Relaxation rate of a birth–death process with self-repressed production

A count n = 0, 1, 2, … rises by one at rate b(n) = 4n + 40/(n + 3) (division + self-repressed production) and falls by one at rate d(n) = 0.5n(n + 3) + 3 min(n, 3) (recombination with an excess partner + service). Bound the generator's gap Δ, with no cut-off on n.

Bounds are rounded outwards (lower ones down, upper ones up), and the constant B in Hardy's inequality is rounded up. Percentages come from the printed bounds.

For any observable f, the differences f(n+1) − f(n) decay under a tridiagonal matrix whose row n is −d(n), a(n) = b(n) + d(n+1), −b(n+1). Constants drop out, so its lowest level is Δ. A positive trial vector with successive ratios v(n) gives Chen's Barta-type bound Δ ≥ inf κ(n), κ = a(n) − d(n)/v(n−1) − b(n+1)v(n).
With v = 1, κ = (n³ + 5n² − 2n + 16)/[(n + 3)(n + 4)] for n ≥ 3, and runs 13/3, 4, 13/3, 41/21, 19/7, 32/9, …. Its least value is at n = 3, so Δ ≥ 41/21.

From π(n+1)/π(n) = b(n)/d(n+1), the equilibrium π runs 0.057, 0.152, 0.194, 0.172, 0.140, 0.105, 0.073, 0.047, 0.028, 0.016, 0.0085, 0.0043, 0.0020, …, with median 3. Hardy's inequality gives Δ ≥ 1/(4B), where B is the largest product of a tail's probability and the resistance Σ1/(πb) between it and the median. From the unrounded π, the largest on each side are 0.2093 × 0.7919 for n ≤ 1 and 0.1804 × 1.023 for n ≥ 6. So Δ ≥ 1/(4 × 0.185) ≥ 1.35.

To force κ ≥ x, take p(n) = b(n+1)v(n) from the pivots p(n) = a(n) − x − b(n)d(n)/p(n−1):
n | b | d | a | p at x = 3.78, rounded down | at 3.79, up
0 | 40/3 | 0 | 55/3 | 14.553 | 14.544
1 | 14 | 5 | 25 | 16.409 | 16.398
2 | 16 | 11 | 34 | 19.494 | 19.477
3 | 56/3 | 18 | 125/3 | 20.65 | 20.626
4 | 152/7 | 23 | 355/7 | 22.748 | 22.711
5 | 25 | 29 | 61 | 25.349 | 25.288
6 | 256/9 | 36 | 652/9 | 28.268 | 28.161
7 | 32 | 44 | 85 | 31.411 | 31.212
8 | 392/11 | 53 | 1085/11 | 34.726 | 34.334
9 | 118/3 | 63 | 340/3 | 38.194 | 37.37
10 | 560/13 | 74 | 1678/13 | 41.836 | 39.987
11 | 328/7 | 86 | 1021/7 | 45.755 | 41.292
12 | 152/3 | 99 | 491/3 | 50.259 | 38.401
13 | 54.5 | 113 | 182.5 | 56.184 | 18.337
14 | 992/17 | 128 | 3440/17 | 65.631 | −208.76
15 | 560/9 | 144 | 2009/9 | – | –
As p(14) ≥ b(15), continue with v = 1. Then κ(15 + j) − 3.78 ≥ (50j³ + 2311j² + 34157j + 159662)/[50(j + 18)(j + 19)] ≥ 0, so Δ ≥ 3.78. The pivot −208.76 shows that a finite block has a level at or below 3.79, so Δ ≤ 3.79.

The same two tests, with x optimized:
pivots kept | tail v | Δ ≥ | Δ ≤ | width over the best upper bound | seconds
3 | 1 | 1.95 | 9.68 | 204% | 0.1
6 | 1 | 3.25 | 5.42 | 57% | 0.1
9 | 1 | 3.65 | 4.14 | 13% | 0.1
11 | 1 | 3.750 | 3.89 | 3.7% | 0.1
14 | 1 | 3.7796 | 3.792 | 0.33% | 0.1
17 | 1 | 3.78175 | 3.78245 | 0.019% | 0.1
20 | 1 | 3.78184 | 3.78188 | 0.0011% | 0.1

So 3.78184 ≤ Δ ≤ 3.78188, a width of 0.0011% of the upper bound. Hardy reaches 36% of that bound, and v = 1 reaches 52%. The test function n has ⟨b⟩/Var n ≈ 20.8/5.39, about 1.02 times that bound (uncertified).